Two-electron density-matrix bounds for uracil (C₄H₄N₂O₂) with C1–O1 at 1.8 Å, (8e, 8o)

The model geometry is planar Cs, with these bond lengths in Å: C1–O1 1.21; C1–C2 1.45; C1–N2 1.40; C2–C3 1.34; C3–N1 1.36; C4–N1 1.38; C4–O2 1.20; C4–N2 1.37; C2–H1 1.08; C3–H2 1.08; N1–H3 1.01; N2–H4 1.01. Angles: N2–C1–C2 113°, O1–C1–C2 126°, C3–C2–C1 120°, C4–N2–C1 128°, O2–C4–N2 124°, H1–C2–C1 118°, H4–N2–C1 116°, H2–C3–C2 122°, H3–N1–C3 121°. From there C1–O1 is set to 1.8 Å, the pieces moving rigidly. H is the Coulomb Hamiltonian of 8 electrons in the 8 natural orbitals of a ¹A′ CASSCF/6-31G solution, with 25 inner orbitals (21 a′, 4 a″) kept full. This finite model is defined by its integrals in double precision, and its lower bounds say nothing about the continuum.

Orbitals (Cs labels; main atomic weights):
1 (a′): σ(C1–C2, C1–N2); C1 2s 38%, N2 2p 22%, C2 2p 21%
2 (a′): σ(C1–C2, C1–N2); C1 2p 42%, N2 2p 25%, C2 2p 18%
3 (a′): σ(C1–O1); O1 2p 50%, C1 2p 34%
4 (a″): π(C1–O1); O1 2p 75%, C1 2p 23%
5 (a″): π*(C1–O1, C1–N2); C1 2p 56%, O1 2p 24%
6 (a′): σ*(C1–O1); O1 2p 49%, C1 2p 28%
7 (a′): σ*(C1–N2); C1 2p 46%, N2 2p 25%
8 (a′): σ*(C1–C2); C2 2p 30%, C1 2p 27%, C1 2s 19%

The determinant Φ with occupations |22220000⟩ lies at −412.0805 hartree. E is H's lowest singlet eigenvalue, in millihartree (mEh) from there, and −E will be called the correlation energy. How closely does each positivity condition bound E, and what does it forbid?

Energy bounds are rounded outwards (lower ones down, upper ones up). The gaps and percentages that follow come from the printed numbers, and are rounded down where marked ≥.

⟨H⟩ is linear in the one- and two-electron density matrices (the moments), so its minimum under conditions that every state obeys is a lower bound, here certified in interval arithmetic. The minimizing moments are called the optimum. With annihilators a, occupations n = a†a and their total N, ⟨B†B⟩ ≥ 0 for any linear combination B of monomials aa (D), a†a† (Q) or a†a (G). For aaa (T1) or a†aa (T2), the three-electron terms cancel in ⟨B†B + BB†⟩ ≥ 0. The moments are spin-invariant, and obey the sum rules ⟨X(N − 8)⟩ = ⟨XS_z⟩ = 0 for X = 1 or a†a. So the 8 electrons form 10 singlet and 18 triplet pairs, as do the 8 holes. The 616 distinct moments fill blocks of these sizes.
operators | A′ | A″
D, Q, spin 0 | 24 | 12
D, Q, spin 1 | 16 | 12
G, spin 0 | 40 | 24
G, spin 1 | 40 | 24
T1, spin 1/2 | 94 | 74
T1, spin 3/2 | 26 | 30
T2, spin 1/2 | 288 | 224
T2, spin 3/2 | 120 | 104

H couples Φ by V = 290 mEh to a function with occupations |22111100⟩ that lies Δ = 958 above it, so those two alone reach about Δ/2 − √(V² + Δ²/4) = −81. Full CI (924 ¹A′ functions) gives a state Ψ with the leading weights |22220000⟩ 0.853, |22111100⟩ 0.044, |22202000⟩ 0.042, |22020200⟩ 0.027, |22002200⟩ 0.0064, |22102100⟩ 0.0039 and occupations 1.985, 1.981, 1.876, 1.842, 0.158, 0.126, 0.017, 0.016. Ψ proves E ≤ −177.02 and is numerically exact, so a lower bound's gap to that is its own slack. Among cheaper upper bounds, CISD (87 functions) gives −156, CISDT (299 functions) gives −162.3 and CISDTQ (625 functions) gives −176.22.

In the ladder, Pauli caps each spin orbital at one electron. An eigenvalue is the least value of a condition's mean square over B with coefficients of norm 1, and the last column has those below −10⁻⁵ of the next two conditions, at each optimum.
conditions | E ≥ | gap | gap over −E | seconds | eigenvalues
D | −4817 | 4639.98 | 2621% | 0.3 | Q −3.0, G −12
D+Pauli | −3967 | 3789.98 | 2141% | 0.3 | Q −1.0, G −6.0
DQ | −855 | 677.98 | 383% | 0.4 | G −1.7, T1 −0.45
DG | −208.1 | 31.08 | 18% | 0.5 | Q −0.058, T1 −0.058
DQG | −202.3 | 25.28 | 14% | 0.6 | T1 −0.020, T2 −0.028
DQG+T1 | −186.52 | 9.50 | 5.4% | 1.5 | T2 −0.0060
DQG+T2 | −179.88 | 2.86 | 1.6% | 8.8 | T1 −0.00012
DQG+T1+T2 | −179.88 | 2.86 | 1.6% | 8.8 | –

D alone lets orbital 1 [σ(C1–C2, C1–N2)] hold 3.67 electrons, and Pauli closes 18% of the D gap.

The D+Pauli optimum violates Q, for example on orbital 2 [σ(C1–C2, C1–N2)]. For B = a†₂↑a†₂↓, B†B = (1−n₂↑)(1−n₂↓) = 1 − n₂↑ − n₂↓ + n₂↑n₂↓ has the mean 0.005 in Ψ, but −0.941 in that optimum. In all, Q closes 82% of the D+Pauli gap. Imposing this inequality alone gives E ≥ −3601, or 12% of the gain from Q.

The DQ optimum violates G, for example on orbitals 1 [σ(C1–C2, C1–N2)], 3 [σ(C1–O1)], 6 [σ*(C1–O1)] and 8 [σ*(C1–C2)]. Take B₁ = a†₃↑a₁↓ and B₂ = a†₆↑a₈↓.
rounded mean of | Ψ | DQ
B₁†B₁ = n₁↓(1−n₃↑) = n₁↓ − n₁↓n₃↑ | 0.061 | 0.280
B₂†B₂ = (1−n₆↑)n₈↓ = n₈↓ − n₆↑n₈↓ | 0.007 | −0.009
B₁†B₂ = a†₁↓a₃↑a†₆↑a₈↓ = a†₁↓a†₆↑a₈↓a₃↑ | −0.003 | 0.181
The last column's −0.009 for B₂ is already impossible, and the cross term makes it worse. For B = B₁ − 2B₂, ⟨B†B⟩ = 0.280 − 4×0.009 − 4×0.181 = −0.480, against 0.101 in Ψ. In all, G closes 96% of the DQ gap. Imposing this 2×2 block alone gives E ≥ −853, or 0.3% of the gain from G. All of G on these 4 orbitals gives E ≥ −816, or 6.0% of that gain.

The DG optimum violates Q, for example on orbitals 2 [σ(C1–C2, C1–N2)], 4 [π(C1–O1)] and 5 [π*(C1–O1, C1–N2)]. Take B₁ = a†₅↑a†₅↓, B₂ = a†₄↑a†₄↓ and B₃ = a†₂↑a†₂↓.
rounded mean of | Ψ | DG
B₁†B₁ = (1−n₅↑)(1−n₅↓) = 1 − n₅↑ − n₅↓ + n₅↑n₅↓ | 0.897 | 0.895
B₂†B₂ = (1−n₄↑)(1−n₄↓) = 1 − n₄↑ − n₄↓ + n₄↑n₄↓ | 0.055 | 0.054
B₃†B₃ = (1−n₂↑)(1−n₂↓) = 1 − n₂↑ − n₂↓ + n₂↑n₂↓ | 0.005 | 0.008
B₁†B₂ = a₅↓a₅↑a†₄↑a†₄↓ = a†₄↑a†₄↓a₅↓a₅↑ | −0.206 | −0.222
B₁†B₃ = a₅↓a₅↑a†₂↑a†₂↓ = a†₂↑a†₂↓a₅↓a₅↑ | −0.003 | −0.056
B₂†B₃ = a₄↓a₄↑a†₂↑a†₂↓ = a†₂↑a†₂↓a₄↓a₄↑ | 0.001 | −0.009
For B = B₁ + 3B₂ + 3B₃, the last column gives ⟨B†B⟩ = 0.895 + 9×0.054 + 9×0.008 − 6×0.222 − 6×0.056 − 18×0.009 = −0.377, against 0.201 in Ψ. In all, Q closes 19% of the DG gap. Imposing this 3×3 block alone gains next to nothing. All of Q on these 3 orbitals gives E ≥ −207.7, or 6.9% of the gain from Q.

The DQG optimum violates T1, for example on orbitals 3 [σ(C1–O1)], 4 [π(C1–O1)], 5 [π*(C1–O1, C1–N2)] and 6 [σ*(C1–O1)]. Take B₁ = a₆↑a₄↓a₄↑ and B₂ = a₅↓a₄↑a₃↑ (braces are anticommutators).
rounded mean of | Ψ | DQG
{B₁†, B₁} = n₄↑n₄↓n₆↑ + (1−n₄↑)(1−n₄↓)(1−n₆↑) = 1 − n₄↑ − n₄↓ − n₆↑ + n₄↑n₄↓ + n₄↑n₆↑ + n₄↓n₆↑ | 0.074 | 0.080
{B₂†, B₂} = n₃↑n₄↑n₅↓ + (1−n₃↑)(1−n₄↑)(1−n₅↓) | 0.009 | 0.001
{B₁†, B₂} = −[n₄↑ + (1−n₄↑)]a†₄↓a†₆↑a₅↓a₃↑ = −a†₄↓a†₆↑a₅↓a₃↑ | −0.022 | −0.033
In the last column the cross term's size exceeds the Cauchy–Schwarz limit √(0.080×0.001) = 0.009. For B = B₁ + 2B₂, ⟨B†B + BB†⟩ = 0.080 + 4×0.001 − 4×0.033 = −0.048, against 0.022 in Ψ. In all, T1 closes 62% of the DQG gap. Imposing this 2×2 block alone gives E ≥ −201.2, or 7.0% of the gain from T1. All of T1 on these 4 orbitals gives E ≥ −198.8, or 22% of that gain.

The DQG optimum violates T2, for example on orbitals 3 [σ(C1–O1)], 4 [π(C1–O1)], 5 [π*(C1–O1, C1–N2)] and 6 [σ*(C1–O1)]. Take B₁ = a†₄↓a₅↑a₃↑ and B₂ = a†₅↓a₆↑a₅↑.
rounded mean of | Ψ | DQG
{B₁†, B₁} = n₃↑(1−n₄↓)n₅↑ + (1−n₃↑)n₄↓(1−n₅↑) = n₄↓ − n₃↑n₄↓ + n₃↑n₅↑ − n₄↓n₅↑ | 0.074 | 0.092
{B₂†, B₂} = n₅↑(1−n₅↓)n₆↑ + (1−n₅↑)n₅↓(1−n₆↑) | 0.009 | 0.002
{B₁†, B₂} = −[n₅↑ + (1−n₅↑)]a†₃↑a†₅↓a₆↑a₄↓ = −a†₃↑a†₅↓a₆↑a₄↓ | −0.022 | −0.033
In the last column the cross term's size exceeds the Cauchy–Schwarz limit √(0.092×0.002) = 0.014. For B = B₁ + 2B₂, ⟨B†B + BB†⟩ = 0.092 + 4×0.002 − 4×0.033 = −0.032, against 0.022 in Ψ. In all, T2 closes 89% of the DQG gap. Imposing this 2×2 block alone gives E ≥ −201.6, or 3.1% of the gain from T2. All of T2 on these 4 orbitals gives E ≥ −198.2, or 18% of that gain.

The DQG+T1 optimum violates T2, for example on orbitals 3 [σ(C1–O1)], 5 [π*(C1–O1, C1–N2)], 6 [σ*(C1–O1)], 7 [σ*(C1–N2)] and 8 [σ*(C1–C2)]. Take B₁ = a†₅↓a₆↑a₅↑, B₂ = a†₃↓a₆↑a₃↑, B₃ = a†₈↓a₈↑a₆↑ and B₄ = a†₇↓a₇↑a₆↑.
rounded mean of | Ψ | DQG+T1
{B₁†, B₁} = n₅↑(1−n₅↓)n₆↑ + (1−n₅↑)n₅↓(1−n₆↑) = n₅↓ − n₅↑n₅↓ + n₅↑n₆↑ − n₅↓n₆↑ | 0.00864 | 0.01187
{B₂†, B₂} = n₃↑(1−n₃↓)n₆↑ + (1−n₃↑)n₃↓(1−n₆↑) | 0.00875 | 0.00872
{B₃†, B₃} = n₆↑n₈↑(1−n₈↓) + (1−n₆↑)(1−n₈↑)n₈↓ | 0.00150 | 0.00134
{B₄†, B₄} = n₆↑n₇↑(1−n₇↓) + (1−n₆↑)(1−n₇↑)n₇↓ | 0.00120 | 0.00084
{B₁†, B₂} = [n₆↑ + (1−n₆↑)]a†₃↓a†₅↑a₅↓a₃↑ = a†₃↓a†₅↑a₅↓a₃↑ | 0.00746 | 0.00929
{B₁†, B₃} = −[n₆↑ + (1−n₆↑)]a†₅↑a†₈↓a₈↑a₅↓ = −a†₅↑a†₈↓a₈↑a₅↓ | 0.00045 | 0.00078
{B₁†, B₄} = −[n₆↑ + (1−n₆↑)]a†₅↑a†₇↓a₇↑a₅↓ = −a†₅↑a†₇↓a₇↑a₅↓ | 0.00023 | 0.00027
{B₂†, B₃} = −[n₆↑ + (1−n₆↑)]a†₃↑a†₈↓a₈↑a₃↓ = −a†₃↑a†₈↓a₈↑a₃↓ | −0.00008 | −0.00032
{B₂†, B₄} = −[n₆↑ + (1−n₆↑)]a†₃↑a†₇↓a₇↑a₃↓ = −a†₃↑a†₇↓a₇↑a₃↓ | −0.00013 | −0.00015
{B₃†, B₄} = [n₆↑ + (1−n₆↑)]a†₇↓a†₈↑a₈↓a₇↑ = a†₇↓a†₈↑a₈↓a₇↑ | −0.00054 | −0.00071
For B = 2B₁ − 2B₂ − 3B₃ − 3B₄, the last column gives ⟨B†B + BB†⟩ = 4×0.01187 + 4×0.00872 + 9×0.00134 + 9×0.00084 − 8×0.00929 − 12×0.00078 − 12×0.00027 − 12×0.00032 − 12×0.00015 − 18×0.00071 = −0.00336, against 0.01378 in Ψ. In all, T2 closes 70% of the DQG+T1 gap. Imposing this 4×4 block alone gains next to nothing. All of T2 on these 5 orbitals gives E ≥ −186.50, or 0.3% of the gain from T2.

The optima's moments, here and above, are uncertified. In this selection, n with no arrow counts both spins, and S is an orbital's spin.
rounded mean of | Ψ | DQG+T1+T2 | DQG+T1 | DQG | DQ
n₁ | 1.985 | 1.985 | 1.983 | 1.977 | 1.775
n₂ | 1.981 | 1.980 | 1.977 | 1.975 | 1.774
n₃ | 1.876 | 1.867 | 1.862 | 1.858 | 1.245
n₄ | 1.842 | 1.837 | 1.834 | 1.822 | 1.285
n₅ | 0.158 | 0.163 | 0.167 | 0.176 | 0.710
n₆ | 0.126 | 0.134 | 0.141 | 0.147 | 0.759
n₇ | 0.017 | 0.018 | 0.019 | 0.023 | 0.226
n₈ | 0.016 | 0.016 | 0.017 | 0.022 | 0.226
a†₅↑a†₅↓a₄↓a₄↑ | −0.206 | −0.204 | −0.208 | −0.216 | −0.324
a†₆↑a†₆↓a₃↓a₃↑ | −0.171 | −0.177 | −0.181 | −0.191 | −0.192
a†₇↑a†₇↓a₂↓a₂↑ | −0.056 | −0.057 | −0.059 | −0.067 | −0.141
S₃·S₆ | −0.026 | −0.025 | −0.033 | −0.031 | −0.017
S₃·S₄ | −0.023 | −0.024 | −0.025 | −0.030 | −0.010

So −179.88 ≤ E ≤ −177.02. CISD provably holds at least 156/202.3 ≥ 77.1% of the correlation energy by DQG, and 156/179.88 ≥ 86.7% by DQG+T1+T2.